Handy–Bessis bounds for the well x¹⁰ − 5x⁶ + 6x⁴ + x²

A particle on the whole line has H = p² + V, with V = x¹⁰ − 5x⁶ + 6x⁴ + x² and ħ = 2m = 1. Bound the lowest level, E₀.

Bounds, including derived ones, are rounded outwards (lower ones down, upper ones up). Widths come from the printed numbers.

The lowest state has no node, so μₜ = ∫xᵗψ dx are the moments of a positive measure. For a test function h, (H − E)h = R with
  R = −h″ + (x¹⁰ − 5x⁶ + 6x⁴ + x² − E)h.
At E = E₀, ∫Rψ dx = 0. Taking h = xᵗ for even t gives
  μₜ₊₁₀ − 5μₜ₊₆ + 6μₜ₊₄ + μₜ₊₂ − Eμₜ − t(t − 1)μₜ₋₂ = 0
With μ₀ = 1, in terms of E, μ₂, μ₄, μ₆ and μ₈,
  μ₁₀ = E − μ₂ − 6μ₄ + 5μ₆
  μ₁₂ = 2 + Eμ₂ − μ₄ − 6μ₆ + 5μ₈
  μ₁₄ = 5E + 7μ₂ − 30μ₄ + Eμ₄ + 24μ₆ − 6μ₈
  μ₁₆ = 10 − 6E + 6μ₂ + 5Eμ₂ + 61μ₄ − 60μ₆ + Eμ₆ + 24μ₈
  μ₁₈ = −12 + 24E + 36μ₂ − 6Eμ₂ − 138μ₄ + 5Eμ₄ + 207μ₆ − 60μ₈ + Eμ₈

Their Hankel matrix must be positive. For instance,
  μ₆μ₁₀ − μ₈² = Eμ₆ − μ₂μ₆ − 6μ₄μ₆ + 5μ₆² − μ₈² ≥ 0
  μ₈μ₁₂ − μ₁₀² = −E² + 2Eμ₂ + 12Eμ₄ − 10Eμ₆ + 2μ₈ − μ₂² − 12μ₂μ₄ + 10μ₂μ₆ + Eμ₂μ₈ − 36μ₄² + 60μ₄μ₆ − μ₄μ₈ − 25μ₆² − 6μ₆μ₈ + 5μ₈² ≥ 0
Where that fails, some h has R > 0, which the integral above forbids at E₀. At E = 1.3,
  h = x⁴ − 5x² + 7.4
  h″ = 12x² − 10
  R = x¹⁴ − 5x¹² + 2.4x¹⁰ + 31x⁸ − 66x⁶ + 38.1x⁴ + 1.9x² + 0.38
R is positive, with minimum 0.38 at x = 0. As h > 0 too, the local energy E + R/h exceeds E, and E₀ > 1.3 (Barta).
At E = 1.96,
  h = x⁶ − 8x⁴ + 24x² − 25
  h″ = 30x⁴ − 96x² + 48
  R = x¹⁶ − 8x¹⁴ + 19x¹² + 21x¹⁰ − 167x⁸ + 259.04x⁶ − 140.32x⁴ + 23.96x² + 1
R is positive, with minimum 0.64 at x ≈ ±0.669. Here h changes sign at x ≈ ±1.51. Kept only where h < 0, so that hR < 0, the test function is a trial state of energy below E, so E₀ < 1.96.
The table has the best bounds found as more moments are used, each with an exactly checked h. Diagonalization guides the search for E. The interval's width is relative to the first excitation energy, E₁ − E₀ ≈ 4.19.

moments up to | largest parity block | E₀ | width | seconds
x¹⁰ | 3 | ≥ −0.1 | — | 0.02
x¹² | 4 | ≥ −0.1 | — | 0.02
x¹⁴ | 4 | ≥ 1.41 | — | 0.02
x¹⁶ | 5 | [1.41, 1.90] | 0.12 | 0.03
x²⁰ | 6 | [1.66, 1.87] | 0.050 | 0.03
x²⁴ | 7 | [1.7562, 1.791] | 0.0083 | 0.04
x²⁸ | 8 | [1.7568, 1.7596] | 6.7×10⁻⁴ | 0.05
x³² | 9 | [1.75786, 1.75880] | 2.2×10⁻⁴ | 0.06
x⁴⁰ | 11 | [1.758336, 1.758370] | 8.1×10⁻⁶ | 0.09

Any positive factor may multiply both the measure and the test function, which changes the recursion. With moments up to x¹⁶, and factors scaled to the diagonalized state's size:

factor | E₀ | width
exp(−0.4x²) | [1.62, 1.87] | 0.060
exp(−x²) | [1.60, 1.87] | 0.064
exp(−3x²) | [0.9, 2.5] | 0.38
exp(−0.3x⁴) | [1.29, 1.86] | 0.14
exp(−x⁴) | [−45.2, 2.09] | 11
exp(−2x⁴) | ≤ 2.6 | —

With the factor exp(−0.4x²),
  R = −h″ + 1.6xh′ + (x¹⁰ − 5x⁶ + 6x⁴ + 0.36x² + 0.8 − E)h
  μₜ₊₁₀ − 5μₜ₊₆ + 6μₜ₊₄ + 0.36μₜ₊₂ + [0.8(2t + 1) − E]μₜ − t(t − 1)μₜ₋₂ = 0
At E = 1.7,
  h = x¹⁰ − 5x⁸ + 8.4x⁶ − 2x⁴ − 30x² + 65
  h′ = 10x⁹ − 40x⁷ + 50.4x⁵ − 8x³ − 60x
  h″ = 90x⁸ − 280x⁶ + 252x⁴ − 24x² − 60
  R = x²⁰ − 5x¹⁸ + 3.4x¹⁶ + 29x¹⁴ − 101.64x¹² + 138.7x¹⁰ − 8.476x⁸ − 152.64x⁶ + 116.2x⁴ − 21.6x² + 1.5
R is positive, with minimum 0.32 at x ≈ ±0.349. Also h > 0, so E₀ > 1.7.
At E = 1.77,
  h = x¹² − 8.6x¹⁰ + 26.1x⁸ − 34x⁶ + 10.7x⁴ + 75x² − 155.3
  h′ = 12x¹¹ − 86x⁹ + 208.8x⁷ − 204x⁵ + 42.8x³ + 150x
  h″ = 132x¹⁰ − 774x⁸ + 1461.6x⁶ − 1020x⁴ + 128.4x² + 150
  R = x²² − 8.6x²⁰ + 21.1x¹⁸ + 15x¹⁶ − 171.04x¹⁴ + 416.734x¹² − 664.662x¹⁰ + 759.723x⁸ − 524.668x⁶ + 173.301x⁴ − 17.058x² + 0.641
R is positive, with minimum 0.13 at x ≈ ±0.259. Here h changes sign at x ≈ ±1.71, so E₀ < 1.77.

moments up to | E₀ with this factor | width | seconds
x¹⁰ | ≥ 0.7 | — | 0.01
x¹² | [0.7, 2.25] | 0.37 | 0.02
x¹⁴ | [1.62, 2.25] | 0.15 | 0.02
x¹⁶ | [1.62, 1.87] | 0.060 | 0.03
x²⁰ | [1.709, 1.87] | 0.038 | 0.03
x²⁴ | [1.744, 1.765] | 0.0050 | 0.06
x²⁸ | [1.7573, 1.7611] | 9.1×10⁻⁴ | 0.07
x³² | [1.7575, 1.75861] | 2.6×10⁻⁴ | 0.07
x⁴⁰ | [1.758318, 1.758360] | 1.0×10⁻⁵ | 0.1

Together, these bounds put E₀ in [1.758336, 1.758360].

Let E* be the lowest level for odd states. With test functions x exp(−0.4x²) h,
  R = −h″ + (1.6x − 2x⁻¹)h′ + (x¹⁰ − 5x⁶ + 6x⁴ + 0.36x² + 2.4 − E)h
  μₜ₊₁₀ − 5μₜ₊₆ + 6μₜ₊₄ + 0.36μₜ₊₂ + [0.8(2t + 3) − E]μₜ − t(t + 1)μₜ₋₂ = 0
  μ₁₀ = −2.4 + E − 0.36μ₂ − 6μ₄ + 5μ₆
  μ₁₂ = 6 − 5.6μ₂ + Eμ₂ − 0.36μ₄ − 6μ₆ + 5μ₈
  μ₁₄ = −12 + 5E + 18.2μ₂ − 38.8μ₄ + Eμ₄ + 24.64μ₆ − 6μ₈
At E = 5.7,
  h = x⁸ − 5x⁶ + 20x⁴ − 95x² + 163.8
  h′ = 8x⁷ − 30x⁵ + 80x³ − 190x
  h″ = 56x⁶ − 150x⁴ + 240x² − 190
  R = x¹⁸ − 5x¹⁶ + 15x¹⁴ − 64x¹² + 34.16x¹⁰ + 602.7x⁸ − 1485.3x⁶ + 1220.6x⁴ − 331.532x² + 29.46
R is positive, with minimum 1.1 at x ≈ ±0.450. Also h > 0, so E* > 5.7.
At E = 6,
  h = x¹² − 8x¹⁰ + 22.6x⁸ − 26.2x⁶ − 4x⁴ + 100.2x² − 167.5
  h′ = 12x¹¹ − 80x⁹ + 180.8x⁷ − 157.2x⁵ − 16x³ + 200.4x
  h″ = 132x¹⁰ − 720x⁸ + 1265.6x⁶ − 786x⁴ − 48x² + 200.4
  R = x²² − 8x²⁰ + 17.6x¹⁸ + 19.8x¹⁶ − 164.64x¹⁴ + 379.52x¹² − 551.764x¹⁰ + 553.488x⁸ − 347.14x⁶ + 120.272x⁴ − 20.38x² + 1.8
R is positive, with minimum 0.26 at x ≈ ±0.802. Here h changes sign at x ≈ ±1.66, so E* < 6.
Moments up to x⁴⁰ put E* in [5.95296, 5.95311], and E* − E₀ in [4.194600, 4.194774].